Quantum bond vibrations in the dication of indenyl, C₉H₇²⁺

In a Su–Schrieffer–Heeger model without Coulomb terms, 7 π electrons in all, each of spin ½, move on 9 carbon atoms, bonded along 1–2–3–4–5–6–7–8–9–1, 4–8. The one-electron matrix h has −t on each of the 10 bonds, and each t is the coordinate of its own untruncated oscillator, with the potential (t − 1)²/κ and the quantum ω. In units of an unstrained bond's hopping, κ = 0.4 and ω = 0.05. Enclose the ground energy E, counted from the free oscillators' zero-point energy.

Bounds are rounded outwards (lower ones down, upper ones up), and both terms of a bond's energy are rounded so as to lower it. The tables' gaps come from the printed numbers.

At t = 1, det(x + h) = (x⁴ + 2x³ − 2x² − 3x + 1)(x⁵ − 2x⁴ − 4x³ + 7x² + 3x − 4). The occupied Hückel levels are −2.323, −1.545, −1.194, −0.729, the last singly, which before rounding give −10.851. A Lewis structure that doubles 1–9, 3–4, 5–6, at t = 1.4, gives E ≤ −3·2.4 = −7.2.

At any geometry the electrons' energy is at least −tr|X| − 2μ, with X = h − μ, and tr|X| ≤ tr(A + XA⁻¹X)/2 for every matrix A > 0. That is quadratic in the t's, so H lies above a set of softened harmonic oscillators. For μ = 0 and a diagonal A, each atom adds −A/2. A bond gains −ct², with c the mean of 1/A on its two atoms, and its ground energy is −c/(1 − κc) + (ω/2)(√(1 − κc) − 1).
A = 1.9, as in McClelland's bound, gives E ≥ −9·0.95 − 10(0.6667 + 0.0028) = −15.245. Better, take A = 1.8 on the seven atoms with two bonds and 2.2 on the two atoms with three bonds:
five bonds of type 2–2: c = 5/9, 1 − κc = 7/9, energy −0.7143 − 0.003
four bonds of type 2–3: c = 50/99, 1 − κc = 79/99, energy −0.633 − 0.0027
one bond of type 3–3: c = 5/11, 1 − κc = 9/11, energy −0.5556 − 0.0024
So E ≥ −(7·1.8 + 2·2.2)/2 − 5·0.7173 − 4·0.6357 − 1·0.558 = −15.1873.

From above, relaxing the bonds to t = 1 + κp, with p the bond order, moves the levels to −2.80, −1.90, −1.49, −0.88, at an elastic cost of 1.207. From the unrounded levels, that determinant gives E ≤ −12.055, and mixing in states with one phonon and one electron–hole pair gives E ≤ −12.072 (10 ms). The tables give upper minus lower bound relative to the upper bound's gain over Hückel, here 1.221. The choice A = |X|, with μ at the Fermi level, makes the inequality exact at one geometry, but here μ lies on the half-filled level, so |X| is singular. The first two rows are worked above, and the last bound is a separate certificate with a full matrix A.
A | E ≥ | gap
a number | −15.245 | 260%
by number of bonds | −15.1873 | 255%
optimized (10 ms) | −12.232 | 13%

The optimized A leaves frequencies of 0.29, 0.31, 0.55, 0.59, 0.61, 0.68, 0.79, 0.83, 0.83, 0.86 times ω. Against the determinant it loses 0.177, 48% of that in the potential's minimum and 52% in zero-point energy, while the phonon admixture gains 0.017. Uncertified:
bonds | relaxed t | mean t in the lower bound
1–2, 3–4, 8–9 | 1.25 | 1.25
1–9, 2–3 | 1.23 | 1.23
4–5, 7–8 | 1.19 | 1.19
4–8 | 1.14 | 1.14
5–6, 6–7 | 1.22 | 1.22

one change | range of relaxed t | E ≥, optimized A | E ≤ | gap
ω = 0.03 | as above | −12.194 | −12.066 | 11%
ω = 0.3 | as above | −12.581 | −12.136 | 35%
ω = 0.5 | as above | −12.805 | −12.174 | 48%
ω = 1 | as above | −13.289 | −12.244 | 75%
κ = 0.1 | 1.04 to 1.06 | −11.222 | −11.156 | 22%
κ = 0.2 | 1.07 to 1.13 | −11.561 | −11.462 | 16%
κ = 0.3 | 1.10 to 1.19 | −11.897 | −11.767 | 14%
κ = 1.2 | 1.36 to 1.80 | −14.991 | −14.516 | 13%
κ = 1.5 | 1.42 to 2.01 | −16.069 | −15.436 | 14%